He₂³⁺ at a bond length of 1, lowest πu state: a short moment bootstrap, with its complete proof

An electron moves around two fixed nuclei on the z axis: A, of charge 2, at z = −0.5, and B, of charge 2, at z = 0.5. Its distances are a from A and b from B. E is the lowest level with angular momentum 1 about the z axis. In atomic units, without the constant Coulomb energy between A and B,
  H = −∇²/2 + V, with V = −2/a − 2/b.
A large variational calculation gives a computed E, which guides the searches but is not used in the proofs. The task is to bound E from both sides without a basis set, by a proof that can be checked by hand.

Use the prolate spheroidal coordinates λ = a + b and μ = a − b, and let p = λ² − μ², so that λ ≥ 1, −1 ≤ μ ≤ 1 and V = −8λ/p. The lowest state is unique and has no nodes beyond those that its symmetry forces, so it is χ times a function of λ and μ that is even in μ, where χ = x + iy. As ∇²χ = 0, ∇²(χf) = χΔf, where Δf = ∇²f + 2∇χ·∇f/χ. Then
  |∇λ|² = 4(λ² − 1)/p, |∇μ|² = 4(1 − μ²)/p, ∇λ·∇μ = 0, Δλ = 16λ/p, Δμ = −16μ/p.

Let ψ be the lowest state, ⟨X⟩ the mean of X with weight |ψ|², and g = ∇ ln(ψ/χ). For any function f, ⟨f(H − E)⟩ = 0, which after integrating by parts reads
  ⟨f|g|²/2 + f(V − E) − Δf/4⟩ = 0.
For any vector field Y, integrating by parts gives
  ⟨Y·g + div Y/2⟩ = 0,
where div includes the weight |χ|², so that div(h∇v) = ∇h·∇v + hΔv. Here Y and ∇f must stay bounded near the charges, have no jumps, and grow at most like a power, so that no boundary term is left. The bootstrap keeps a few of these identities, forgets that they come from a wave function, and allows any probability distribution of the configuration and of g that satisfies them. The bound is the lowest energy of any allowed distribution. An identity that this distribution already satisfies can't improve it alone. One that it violates may not either, if other distributions tie with it. To prove a bound, add the identities with multipliers, so that f and Y become sums. Completing the square in g gives
  ⟨f(V − E) − Δf/4 + div Y/2 − |Y|²/(2f)⟩ ≤ 0, provided that f ≥ 0.
So if the function in these brackets is nowhere negative with E₀ in place of E, then (E − E₀)⟨f⟩ ≥ 0, and E ≥ E₀. “Proved” means that this was verified rigorously for all configurations by Bernstein subdivision. Proved bounds are rounded outwards, the window comes from the printed bounds, and its percentage is rounded up. Limits are for ε → 0⁺, and a vanishing probability can still add to a mean that is large there. The distributions are rounded, so they meet even the kept identities only to within about 3% of their terms.

Each round scans a list of 7 simple identities for single additions, taking each f with its matching Y. It also looks for groups, by adding all the identities up to some degree and, if they gain, dropping the least useful in turn. It sets aside additions that gain too little, are numerically doubtful, or would bring more than 6 new identities or 9 in all. Of the rest it keeps the one with the largest estimate of ln(old gap/new gap)/(n + 1), even if another has a better bound. Here n is the number of identities added, and the gap is to the computed E. Any other additions shown are picked afterwards, and only if their bounds are worse and don't nearly tie. The tests on the distributions also come afterwards, and play no part in the choice.

Start with (1) and (2):
  (1) f = 1: ⟨|g|²⟩/2 − 8⟨λ/p⟩ − E = 0.
  (2) Y = ∇λ: ⟨∇λ·g⟩ + 8⟨λ/p⟩ = 0.
With f = 1 and Y = ∇λ, E ≥ −2 is proved.
The allowed distribution with the lowest energy is about this one (computed), which no wave function has:
  probability 1 at λ = 6, μ = 1 (on the axis, 2.5 from B), with g = −∇λ
  probability 0.66ε at λ = 1 + ε, μ = 1 (at B), with g = −∇λ

Round 1. Some of the candidate identities, tested on this distribution with E = −2:
  (3) f = λ: ⟨λ|g|²⟩/2 − 4⟨λ/p⟩ − 8⟨λ²/p⟩ − E⟨λ⟩ = 0.
    Here the left side is 12.0 − 2.0 − 10.9 + 12.0 ≈ 11.1.
  (4) Y = λ∇λ: ⟨λ∇λ·g⟩ + 10⟨λ²/p⟩ − 2⟨1/p⟩ = 0.
    Here the left side is −24.0 + 13.6 − 0.7 ≈ −11.1.
  (5) Y = μ∇μ: ⟨μ∇μ·g⟩ + 2⟨1/p⟩ − 10⟨μ²/p⟩ = 0.
    Here the left side is 0 + 0.72 − 3.59 ≈ −2.87.
  (6) f = λ²: ⟨λ²|g|²⟩/2 + 2⟨1/p⟩ − 10⟨λ²/p⟩ − 8⟨λ³/p⟩ − E⟨λ²⟩ = 0.
    Here the left side is 72.0 + 0.7 − 13.6 − 52.0 + 72.0 ≈ 79.1.
  (7) Y = λ²∇λ: ⟨λ²∇λ·g⟩ + 12⟨λ³/p⟩ − 4⟨λ/p⟩ = 0.
    Here the left side is −144 + 78 − 2 ≈ −68.
Adding identities to those kept so far would give (computed):
  (3) and (4): no gain (meaning under about 1% of what is left to gain)
  (5): E ≥ −1.742
  (6) and (7): no gain
Keep (5). The optimum is near f = 1 and Y = 0.885∇λ − 0.178μ∇μ.
The search goes on, and adds identities in one more round. A short proof is then sought for each round in turn, from the last back, and this is the latest round that gives one. The best bound proved along the way, by Bernstein subdivision, is E ≥ −1.7205, with f = 1 + 0.003λ² and Y = (0.8262 + 0.03λ)∇λ − 0.18μ∇μ.

For a short proof, settle for E₀ = −1.745. Try larger and larger scales for the multipliers, rounding them to whole numbers one at a time and optimizing the rest again. The shortest proof found has f = 50 and Y = 44∇λ − 9μ∇μ. Then
  Δf = 0
  div Y = −4(9 − 176λ − 45μ²)/p
  |Y|² = 7744(λ² − 1)/p + 324μ²(1 − μ²)/p
  U = f(V − E₀) − Δf/4 + div Y/2 = 0.25(349p − 24(3 + 8λ − 15μ²))/p
No term of f is negative, so it remains to show that 2fU ≥ |Y|². Multiply by D = 2(λ² − μ²), which is positive:
  2DU = −72 − 192λ + 349λ² + 11μ²
  D|Y|² = −15488 + 15488λ² + 648μ² − 648μ⁴
  N = D(2fU − |Y|²) = 11888 − 9600λ + 1962λ² − 98μ² + 648μ⁴
N/(Df²) is lowest near λ = 2.5, μ = 0.24, so try simple squares, including some that are small there, along with factors that can't be negative in any configuration, and choose among them by linear programming:
  N = 438(5 − 2λ)² + 210(2 − λ)² + 49(1 − μ²)² + 49 + 599μ⁴
In the final forms, every term is a product of squares and of factors that are nonnegative in the allowed ranges, so N ≥ 0 everywhere, and E ≥ −1.745.

For an upper bound, try ψ = χP exp(−S), with S = αλ and P a polynomial. With the parameters optimized (computed), a constant polynomial gives −1.7137.
For one more term in it, seven candidates are tried. The best, and a few of those that do clearly worse, would give:
  μ⁴: −1.7145
  μ²: −1.7148
  λμ²: −1.7146
  λ: −1.7140
Keep μ².

Take S = 7λ/8 and P = 9 + μ². By the variational principle E ≤ ⟨WP² + |∇P|²/2⟩/⟨P²⟩, where ⟨X⟩ is now the mean of X with weight |χ|² exp(−2S). Here
  W = V + ΔS/2 − |∇S|²/2 = (49 − 32λ − 49λ²)/(32p)
  P² = 81 + 18μ² + μ⁴
  |∇P|²/2 = 8(μ² − μ⁴)/p
The volume element times |χ|² is proportional to (1 − μ²)(λ² − 1)(λ² − μ²), with μ from 0 to 1 and λ from 1 to ∞. Every integrand is then a polynomial times exp(−kλ), and the integrals Aₙ of λⁿ exp(−kλ) obey Aₙ = A₀ + nAₙ₋₁/k. This gives ⟨1/p⟩ ≈ 0.1620, ⟨λ/p⟩ ≈ 0.3808, ⟨λ²/p⟩ ≈ 1.032, ⟨μ²/p⟩ ≈ 0.03240, ⟨λμ²/p⟩ ≈ 0.07616, ⟨μ²⟩ = 801/4159, ⟨λ²μ²/p⟩ ≈ 0.2065, ⟨μ⁴/p⟩ ≈ 0.01389, ⟨λμ⁴/p⟩ ≈ 0.03264, ⟨μ⁴⟩ ≈ 0.08078 and ⟨λ²μ⁴/p⟩ ≈ 0.08849.
With the exact means, ⟨P²⟩ ≈ 84.5475 and ⟨WP² + |∇P|²/2⟩ ≈ −144.970, which proves E ≤ −1.7146.

Together, −1.745 ≤ E ≤ −1.7146, a window of 0.0304. The continuum for this symmetry starts at 0, so the state is bound, and the window is at most 1.8% of its binding energy.